A band-filling lower bound for the Kondo lattice model on the two-leg ladder with flux π at n = 1

Spin-½ electrons move on an infinite one-dimensional lattice with sites A and B in each cell. Each site i also has a localized spin ½, labelled i′. Each cell's bonds, with the far end's cell offset in brackets, are of two types:
  α: A–A(1), with t = 1; B–B(1), with t = −1
  β (rungs): A–B, with t = 1.5
Each site has three bonds.

  H = −Σ_bonds t T_ij + Σ_sites J_K S_i·S_i′,

with T_ij = Σ_σ (c†_iσ c_jσ + h.c.), n_i = n_i↑ + n_i↓ and S_i the spin at i. Here J_K = 4. There is n = 1 electron per site, and e is the ground-state energy per site. How well does Pauli's principle for composite fermions bound e?

Bounds are rounded outwards (lower ones down, upper ones up). Gaps and percentages come from the printed numbers.

All sites are equivalent, so a ground state averaged over lattice symmetries and spin rotations has ⟨n_iσ⟩ = 1/2. Let F_i = (S_i′·σ)c_i, with σ the Pauli matrices, and y = S_i·S_i′. Summed over spin, c†F = 2y and F†F = (3/4)n_i − 2y. The mean anticommutators are 1 for c and 3/4 − 2⟨y⟩ for F, with no cross term, and ⟨y⟩ ≥ −3/4 makes the latter at most 9/4. For any μ and λ, H − (μ − 3λ/4)N is a quadratic form in (c, F), and each level ε of the hopping matrix gives it the block [[ε − μ, 1 + λ/2], [1 + λ/2, λ]]. Since 0 ≤ A†A ≤ {A, A†} for any sum A of these operators, the matching block of occupations lies between 0 and diag(1, 9/4). Its least energy f is the sum of the negative eigenvalues of that diagonal matrix times the form's block. They solve E² − τE + D = 0, with τ the product's trace and D its determinant. With both spins,
  e ≥ μ − 0.75λ + 2 avg f(ε),
where avg is the mean over the levels.

At wave number k the levels solve ε² − 4.25 − 2 cos 2k = 0. Let w sum the products of t over the walks of j steps from A to each site. By j:
    1: 1.5 on B; 1 on A(−1), A(1). Σw² = 4.25.
    2: 4.25 on A; 1 on A(−2), A(2). Σw² = 20.0625.
    3: 6.375 on B; 5.25 on A(−1), A(1); 1.5 on B(−2), B(2); 1 on A(−3), A(3). Σw² ≈ 102.27.
    4: 20.0625 on A; 8.5 on A(−2), A(2); 1 on A(−4), A(4). Σw² ≈ 549.00.
The moment M_j = avg ε^j is (−1)^j w at the start, and M_2j = Σw². So M_2 = 4.25, M_4 = 20.0625, M_6 ≈ 102.27 and M_8 ≈ 549.00, and odd ones vanish. Numbers marked ≈ are rounded from exact fractions, which the later steps use.

A site's |t| add up to 3.5, so x = ε/3.5 lies in [−1, 1], and any polynomial p(x) ≤ f there gives a bound. It suffices that p ≤ 0, p ≤ τ and p² − τp + D ≥ 0, which exact root isolation confirms. The mean of x^j is M_j/3.5^j, shown rounded where it is long.
  μ = −0.8, λ = 0.4: τ = ε + 1.7, D = 0.9ε − 2.52, p = −0.823x² + 1.78x − 0.958, and −1.1 + 2(−0.958 − 0.823 × 17/49) gives e ≥ −3.5871.
  μ = −0.8, λ = 0.4: τ = ε + 1.7, D = 0.9ε − 2.52, p = −0.112x⁴ − 0.047x³ − 0.673x² + 1.808x − 0.979, and −1.1 + 2(−0.979 − 0.673 × 17/49 − 0.112 × 0.13369) gives e ≥ −3.5550.
  μ = −0.9, λ = 0.4: τ = ε + 1.8, D = 0.9ε − 2.43, p = −0.286x⁶ − 0.182x⁵ + 0.316x⁴ + 0.121x³ − 0.855x² + 1.73x − 0.905, and −1.2 + 2(−0.905 − 0.855 × 17/49 + 0.316 × 0.13369 − 0.286 × 0.055632) gives e ≥ −3.5506.
For the last, with each entry rounded from its exact value:
ε | τ | D | roots | f | p
−3.5 | −1.700 | −5.580 | −3.360, 1.660 | −3.360 | −3.399
−2.625 | −0.825 | −4.793 | −2.640, 1.815 | −2.640 | −2.642
−1.75 | 0.050 | −4.005 | −1.976, 2.026 | −1.976 | −1.978
−0.875 | 0.925 | −3.218 | −1.390, 2.315 | −1.390 | −1.391
0 | 1.800 | −2.430 | −0.900, 2.700 | −0.900 | −0.905
0.875 | 2.675 | −1.643 | −0.515, 3.190 | −0.515 | −0.523
1.75 | 3.550 | −0.855 | −0.226, 3.776 | −0.226 | −0.229
2.625 | 4.425 | −0.068 | −0.015, 4.440 | −0.015 | −0.031
3.5 | 5.300 | 0.720 | 0.140, 5.160 | 0 | −0.061

Upper bounds come from trial states. Uncorrelated sites, filled at random so as to minimize just the on-site terms, have energy −3. A Fermi sea among frozen local spins (hardly any net spin) gives e ≤ −2.2697. Matrix-product states of bond dimension 16, 40 and 100 give e ≤ −3.3602, −3.3714 and −3.3720. A gap is the distance from a lower bound to −3.3720, relative to the energy −3 + 3.3720 = 0.3720 gained over the uncorrelated sites.

Higher degrees use longer walks:
highest degree allowed | μ | λ | lower bound | gap | seconds
2 | −0.8 | 0.4 | −3.5871 | 58% | 0.2
4 | −0.8 | 0.4 | −3.5550 | 49% | 0.1
6 | −0.9 | 0.4 | −3.5506 | 48% | 0.2
8 | −0.87 | 0.45 | −3.5406 | 45% | 0.2
12 | −0.87 | 0.45 | −3.5388 | 45% | 0.4
16 | −0.86 | 0.45 | −3.5384 | 45% | 0.8
24 | −0.87 | 0.45 | −3.5382 | 45% | 3

Bounding the two parts of H separately gives −2.0314 for the free band (at degree 24) and −3 for the on-site term, or −5.0314 together, a gap of 446%. The table's last row closes 90% of that. With λ = 0, which leaves out the identity for F†F, degree 24 gives −3.6349 in place of −3.5382.

Anderson's bound instead spreads one cell of H over equivalent terms of an operator h on the sites A0 A1 B1 A2, numbered from 1, and takes its lowest level over all particle numbers. Symmetries may change signs of c, so within a type a hopping on a bond of opposite t counts with a minus sign. Sites are named by position, so B1 is site B of cell 1. The best weights round to
  h = −2(T_12 + T_24)/2 − 1.5 T_23 + 0.03(S_1·S_1′ + S_4·S_4′)/2 + 7.78 S_2·S_2′ + 0.19 S_3·S_3′.
With 0, 1, 2, … electrons the lowest levels are about 0.00, −6.49, −6.743, −6.772, −6.782, −6.772, −6.743, −6.49, 0.00. The proved minimum gives e ≥ −6.7820/2 = −3.3910.
Below, n varies, and new upper bounds are from mean-field states or uncorrelated sites.
n | separate parts | degree 24 | cluster | upper bound
1/4 | −1.3670 | −1.3012 | −1.4183 | −0.8365
1/2 | −2.6761 | −2.3294 | −2.3708 | −1.5156
3/4 | −3.8931 | −3.0443 | −3.0695 | −2.2500
1 | −5.0314 | −3.5382 | −3.3910 | −3.3720
The cluster beats the degree-24 bound at n = 1.

Result: −3.3910 ≤ e ≤ −3.3720, a gap of 5.1%. The lower bound comes from the cluster, as worked above.